Consistent marginals for a spin-½ Heisenberg strip with five sites and two triangles per cell

Each cell n ∈ ℤ has spins aₙ, bₙ, cₙ, dₙ and fₙ of length ½ (ħ = 1), and

H = Σₙ [aₙ·bₙ + aₙ·cₙ + bₙ·dₙ + cₙ·dₙ + bₙ·cₙ + cₙ·fₙ + fₙ·bₙ₊₁].

Bound the ground-state energy per cell, e, by requiring a cluster's density matrix to look translation invariant.

Gaps and percentages come from the printed, rounded numbers, unless stated otherwise.

On the consecutive sites c₁, d₁, f₁, a₂, b₂, c₂, d₂, f₂ (written c₁…f₂), sharing each term equally among its copies gives

K = a₂·b₂ + a₂·c₂ + b₂·d₂ + (1/2) (c₁·d₁ + c₂·d₂ + c₁·f₁ + c₂·f₂) + b₂·c₂ + f₁·b₂,

whose translates add up to H. The lowest sectors of K begin at −2.259 for total spin 0 (14 multiplets), −2.3591 for 1 (28) and −1.724 for 2 (20). So e ≥ −2.3591 (bounds are verified and rounded outwards). Averaged over translations, the true state has the same reduced density matrix (marginal) on c₁d₁f₁ and c₂d₂f₂, and minimizing ⟨K⟩ under that condition raises the bound to −2.2672. To see what matters, each row below requires one more operator to have the same mean on all its copies in the cluster. Each was picked for its gain and simplicity, from up to 13 tried at that step.

operator | copies' means in the previous optimal density matrix | e ≥ | part of the full gain so far | lost if only this row is dropped (from unrounded values)
cₙ·dₙ | −0.62, −0.23 | −2.2984 | 66% | 93%
cₙ·fₙ | −0.52, −0.32 | −2.2691 | 98% | 32%
dₙ·fₙ | 0.177, 0.199 | −2.2672 | 100% | 2%

The multipliers of these conditions add terms that cancel between translates. Rounded, they give the certificate

K′ = a₂·b₂ + a₂·c₂ + b₂·d₂ + c₂·d₂ + b₂·c₂ + 0.25 c₁·f₁ + 0.75 c₂·f₂ + f₁·b₂ − 0.25 d₁·f₁ + 0.25 d₂·f₂.

The lowest sectors of K′ begin at −2.234 for total spin 0, −2.27263 for 1 and −2.125 for 2. So e ≥ −2.2727. The last row's −2.2672 uses the multipliers before rounding, in a separate certificate.

Matrix-product states of bond dimension χ give e ≤ −2.006 (χ = 2), −2.190 (χ = 4), −2.2059 (χ = 8) and −2.2060 (χ = 16 to 32). The best product state found has −1.2500, so the correlation energy is about 0.9560. The table's three lower bounds impose no condition, equal means for the terms of H, and equal marginals. The gap from the third to −2.2060 is given relative to the correlation energy.

best cluster tried of each length | states | no condition | terms of H | marginals | gap | time
f₁…f₂ | 64 | −2.289 | −2.289 | −2.289 | 8.7% | 0.05 s
d₁…f₂ | 128 | −2.289 | −2.289 | −2.286 | 8.4% | 0.03 s
c₁…f₂ | 256 | −2.3591 | −2.2691 | −2.2672 | 6.4% | 0.04 s
a₁…d₂ | 512 | −2.402 | −2.217 | −2.217 | 1.2% | 0.1 s
a₁…f₂ | 1024 | −2.372 | −2.2159 | −2.2096 | 0.38% | 0.3 s
f₁…f₃ | 2048 | −2.248 | −2.2158 | −2.2090 | 0.31% | 0.7 s
a₁…b₃ | 4096 | −2.354 | −2.2158 | −2.2076 | 0.17% | 5 s

Hence −2.2076 ≤ e ≤ −2.2060. The lower bound comes from the marginals on a₁…b₃, by a separate certificate that is not printed. On a₁…b₃, operators outside H close 84% of the gap left at −2.2158.

uncertified mean | optimum on 8 spins | on 12 | trial state
aₙ·bₙ | −0.365 | −0.396 | −0.397
aₙ·cₙ | −0.396 | −0.397 | −0.397
bₙ·dₙ | −0.403 | −0.397 | −0.397
cₙ·dₙ | −0.360 | −0.395 | −0.397
bₙ·cₙ | 0.138 | 0.161 | 0.160
cₙ·fₙ | −0.446 | −0.391 | −0.390
fₙ·bₙ₊₁ | −0.436 | −0.392 | −0.390
dₙ·fₙ | 0.188 | 0.180 | 0.178

The optimum has entropy 1.58 bits on c₁…f₂ but 1.83 on c₁d₁f₁, a drop that no translation-invariant state can have.